At which order in the interaction does each density-matrix bound fail? Cyanoallene (C₄H₃N) with C3–C4 at 2 Å, (6e, 6o)

The model geometry is Cs, with these bond lengths in Å: C1–C2 1.29; C2–C3 1.30; C3–C4 1.41; C4–N 1.15; C1–H1, C1–H2 1.08; C3–H3 1.08. Angles: C1–C2–C3 180°, C3–C4–N 180°, C4–C3–C2 122°, H3–C3–C2 123°, H1–C1–C2 122°. Dihedrals: C4–C3–C1–H1 90°, H3–C3–C1–H1 −90°. From there C3–C4 is set to 2 Å, the pieces moving rigidly. H is the Coulomb Hamiltonian of 6 electrons in the 6 active orbitals of a ¹A′ CASSCF/6-31G solution, with 14 inner orbitals (12 a′, 2 a″) kept full. The orbitals listed are the canonical Hartree–Fock orbitals of this H. This finite model is defined by its integrals in double precision, and its lower bounds say nothing about the continuum.

Orbitals (Cs labels; main atomic weights):
1 (a′): σ(C3–H3); H3 1s 34%, C3 2p 33%, C3 2s 24%
2 (a′): σ(C3–C4); C3 2p 36%, C4 2p 28%, C4 2s 27%
3 (a″): π(C4–N); N 2p 54%, C4 2p 46%
4 (a′): σ*(C3–C4); C3 2p 41%, C4 2s 20%, C4 2p 16%
5 (a″): π*(C4–N); C4 2p 53%, N 2p 46%
6 (a′): σ*(C3–H3); H3 1s 56%, C3 2p 27%

The determinant Φ with occupations |222000⟩ lies at −207.4085 hartree. E is H's lowest singlet eigenvalue, in millihartree (mEh) from there, and −E will be called the correlation energy. Now let F be Φ's Fock operator and H(λ) = F + λ(H − F), with integrals again in double precision. E(λ) is its lowest singlet eigenvalue minus ⟨Φ|H(λ)|Φ⟩. How do the lower bounds on E(λ)/λ² depend on λ?

Energy bounds are rounded outwards (lower ones down, upper ones up). The gaps and percentages that follow come from the printed numbers.

⟨H⟩ is linear in the one- and two-electron density matrices (the moments), so its minimum under conditions that every state obeys is a lower bound, here certified in interval arithmetic. The minimizing moments are called the optimum. With annihilators a, occupations n = a†a and their total N, ⟨B†B⟩ ≥ 0 for any linear combination B of monomials aa (D), a†a† (Q) or a†a (G). For aaa (T1) or a†aa (T2), the three-electron terms cancel in ⟨B†B + BB†⟩ ≥ 0. The moments are spin-invariant, and obey the sum rules ⟨X(N − 6)⟩ = ⟨XS_z⟩ = 0 for X = 1 or a†a.

The orbital energies are −766, −570, −464, 184, 322, 685 mEh. As λ → 0, E/λ² tends to the MP2 energy. In it, moving electrons i,j → a,b gives −c(x² + y² − xy)/Δ, with the repulsion integrals x = (i,a|j,b) and y = (i,b|j,a), the rise Δ in orbital energies, and c = 1, 2 or 4 orderings of the indices. The largest terms are:
3,3 → 5,5: (3,5|3,5) = 165, so −165²/1572 = −17.3
2,2 → 4,4: (2,4|2,4) = 141, so −141²/1508 = −13.2
1,1 → 6,6: (1,6|1,6) = 136, so −136²/2902 = −6.4
2,3 → 4,5: (2,4|3,5) = 42 and (2,5|3,4) = 18, so −4×(42² + 18² − 42×18)/1540 = −3.5
1,2 → 6,6: (1,6|2,6) = −61, so −2×61²/2706 = −2.8
1,2 → 4,4: (1,4|2,4) = 46, so −2×46²/1704 = −2.5
1,2 → 4,6: (1,4|2,6) = 11 and (1,6|2,4) = −20, so −4×(11² + 20² + 11×20)/2205 = −1.3
From unrounded integrals, all terms add up to −51.07 (uncertified).

Bounds on E/λ², from above by the numerically exact full-CI state Ψ, with each gap as a share of that correlation energy. Pauli caps each spin orbital at one electron, and – was not solved.
λ | weight of Φ | upper | D+Pauli | DQ | DG | DQG | DQG+T1 | DQG+T1+T2
1/32 | 0.99997 | −51.6679 | −29825 (57624%) | −140.2 (171%) | −55.46 (7.3%) | −53.81 (4.1%) | −51.7514 (0.16%) | –
1/16 | 0.99988 | −52.2814 | −15342 (29245%) | −140.7 (169%) | −56.15 (7.4%) | −54.47 (4.2%) | −52.3634 (0.16%) | –
1/8 | 0.9995 | −53.5560 | −8094 (15013%) | −141.9 (165%) | −57.57 (7.5%) | −55.84 (4.3%) | −53.6373 (0.15%) | −53.5563 (0.00056%)
1/4 | 0.9978 | −56.3144 | −4451 (7804%) | −144.4 (156%) | −60.67 (7.7%) | −58.83 (4.5%) | −56.4065 (0.16%) | −56.3155 (0.0020%)
1/2 | 0.9888 | −62.8610 | −2594 (4027%) | −150.7 (140%) | −68.04 (8.2%) | −66.01 (5.0%) | −63.0344 (0.28%) | −62.8697 (0.014%)
1 | 0.921 | −82.6808 | −1614 (1852%) | −320 (287%) | −90.32 (9.2%) | −87.58 (5.9%) | −83.391 (0.86%) | −82.7810 (0.12%)
2 | 0.212 | −184.2812 | −1050 (470%) | −908 (393%) | −195.55 (6.1%) | −190.19 (3.2%) | −185.017 (0.40%) | −184.4189 (0.075%)
−1/2 | 0.9948 | −43.1440 | −2827 (6452%) | −144.0 (234%) | −46.11 (6.9%) | −44.829 (3.9%) | −43.3288 (0.43%) | −43.1459 (0.0044%)
−1 | 0.984 | −37.4063 | −1708 (4466%) | −158.3 (323%) | −40.04 (7.0%) | −39.009 (4.3%) | −37.736 (0.88%) | −37.4144 (0.022%)
seconds at λ = 1 | – | – | 0.04 | 0.06 | 0.09 | 0.1 | 0.2 | 0.8

If a gap in E goes as λᵖ, then doubling λ multiplies the gap in E/λ² by 2ᵖ⁻².
conditions | λ | p
D+Pauli | 1/32 to 1/16 | 2 + log₂(15289.7186/29773.3321) = 1.0
DQ | 1/32 to 1/16 | 2 + log₂(88.4186/88.5321) = 2.0
DG | 1/32 to 1/16 | 2 + log₂(3.8686/3.7921) = 2.0
DQG | 1/32 to 1/16 | 2 + log₂(2.1886/2.1421) = 2.0
DQG+T1 | 1/32 to 1/16 | 2 + log₂(0.0820/0.0835) = 2.0
DQG+T1+T2 | 1/2 to 1 | 2 + log₂(0.1002/0.0087) = 5.5
To judge by these couplings: D+Pauli fails already at first order; DQ, DG, DQG and DQG+T1 get the second-order (MP2) term wrong; DQG+T1+T2 has an error that falls much faster than λ².

An eigenvalue is the least value of a condition's mean square over B with coefficients of norm 1. These are uncertified, like the moments below (– if above −10⁻⁵).
λ | 1/8 | 1/4 | 1/2 | 1 | 2 | −1/2 | −1
G at the DQ optimum | −0.0033 | −0.014 | −0.063 | −2.0 | −2.0 | −0.076 | −0.28
T1 at the DQG optimum | −0.00003 | −0.00015 | −0.00086 | −0.0074 | −0.12 | −0.00046 | −0.0013
T2 at the DQG optimum | −0.00008 | −0.00026 | −0.0015 | −0.012 | −0.19 | −0.00084 | −0.0019

At λ = 1/4, the DQ optimum violates G, for example on orbital 5 [π*(C4–N)]. For B = a†₅↑a₅↓, B†B = (1−n₅↑)n₅↓ = n₅↓ − n₅↑n₅↓ has the mean 0.0001 in Ψ, but −0.0013 in that optimum.

At λ = 1/4, the DQG optimum violates T1, for example on orbitals 2 [σ(C3–C4)], 3 [π(C4–N)], 4 [σ*(C3–C4)] and 5 [π*(C4–N)]. Take B₁ = a₄↑a₃↓a₃↑ and B₂ = a₅↑a₃↓a₂↑ (braces are anticommutators).
rounded mean of | Ψ | DQG
{B₁†, B₁} = n₃↑n₃↓n₄↑ + (1−n₃↑)(1−n₃↓)(1−n₄↑) = 1 − n₃↑ − n₃↓ − n₄↑ + n₃↑n₃↓ + n₃↑n₄↑ + n₃↓n₄↑ | 0.00174 | 0.00170
{B₂†, B₂} = n₂↑n₃↓n₅↑ + (1−n₂↑)(1−n₃↓)(1−n₅↑) | 0.00011 | 0.00005
{B₁†, B₂} = [n₃↓ + (1−n₃↓)]a†₃↑a†₄↑a₅↑a₂↑ = a†₃↑a†₄↑a₅↑a₂↑ | −0.00040 | −0.00047
In the last column the cross term's size exceeds the Cauchy–Schwarz limit √(0.00170×0.00005) = 0.00029. For B = B₁ + 3B₂, ⟨B†B + BB†⟩ = 0.00170 + 9×0.00005 − 6×0.00047 = −0.00067, against 0.00033 in Ψ.

At λ = 1/4, the DQG optimum violates T2, for example on orbitals 2 [σ(C3–C4)], 3 [π(C4–N)], 4 [σ*(C3–C4)] and 5 [π*(C4–N)]. Take B₁ = a†₂↓a₃↓a₃↑ and B₂ = a†₄↑a₅↑a₃↑.
rounded mean of | Ψ | DQG
{B₁†, B₁} = (1−n₂↓)n₃↑n₃↓ + n₂↓(1−n₃↑)(1−n₃↓) = n₂↓ − n₂↓n₃↑ − n₂↓n₃↓ + n₃↑n₃↓ | 0.00171 | 0.00158
{B₂†, B₂} = n₃↑(1−n₄↑)n₅↑ + (1−n₃↑)n₄↑(1−n₅↑) | 0.00006 | −0.00003
{B₁†, B₂} = [n₃↑ + (1−n₃↑)]a†₃↓a†₄↑a₅↑a₂↓ = a†₃↓a†₄↑a₅↑a₂↓ | −0.00021 | −0.00033
The last column's −0.00003 for B₂ is already impossible, and the cross term makes it worse. For B = B₁ + 3B₂, ⟨B†B + BB†⟩ = 0.00158 − 9×0.00003 − 6×0.00033 = −0.00067, against 0.00099 in Ψ.

At λ = 2, the DQ optimum violates G, for example on orbitals 2 [σ(C3–C4)], 3 [π(C4–N)] and 4 [σ*(C3–C4)]. Take B₁ = a†₂↑a₃↓ and B₂ = a†₄↑a₃↓.
rounded mean of | Ψ | DQ
B₁†B₁ = (1−n₂↑)n₃↓ = n₃↓ − n₂↑n₃↓ | 0.177 | −0.043
B₂†B₂ = n₃↓(1−n₄↑) = n₃↓ − n₃↓n₄↑ | 0.280 | −0.133
B₁†B₂ = −n₃↓a†₄↑a₂↑ | −0.001 | −0.587
The last column's −0.133 for B₂ is already impossible, and the cross term makes it worse. For B = B₁ + B₂, ⟨B†B⟩ = −0.043 − 0.133 − 2×0.587 = −1.350, against 0.455 in Ψ.

At λ = −1, the DG optimum violates Q, for example on orbitals 1 [σ(C3–H3)], 3 [π(C4–N)] and 5 [π*(C4–N)]. Take B₁ = a†₅↑a†₅↓, B₂ = a†₃↑a†₃↓ and B₃ = a†₁↑a†₁↓.
rounded mean of | Ψ | DG
B₁†B₁ = (1−n₅↑)(1−n₅↓) = 1 − n₅↑ − n₅↓ + n₅↑n₅↓ | 0.9929 | 0.9928
B₂†B₂ = (1−n₃↑)(1−n₃↓) = 1 − n₃↑ − n₃↓ + n₃↑n₃↓ | 0.0054 | 0.0055
B₃†B₃ = (1−n₁↑)(1−n₁↓) = 1 − n₁↑ − n₁↓ + n₁↑n₁↓ | 0.0019 | 0.0022
B₁†B₂ = a₅↓a₅↑a†₃↑a†₃↓ = a†₃↑a†₃↓a₅↓a₅↑ | 0.0726 | 0.0751
B₁†B₃ = a₅↓a₅↑a†₁↑a†₁↓ = a†₁↑a†₁↓a₅↓a₅↑ | 0.0016 | 0.0009
B₂†B₃ = a₃↓a₃↑a†₁↑a†₁↓ = a†₁↑a†₁↓a₃↓a₃↑ | 0.0003 | 0.0034
For B = B₁ − 9B₂ + 6B₃, the last column gives ⟨B†B⟩ = 0.9928 + 81×0.0055 + 36×0.0022 − 18×0.0751 + 12×0.0009 − 108×0.0034 = −0.1907, against 0.1787 in Ψ.

The DQ gap is 31 times the DG gap with repulsion (λ = 1), and 46 times it with attraction (λ = −1).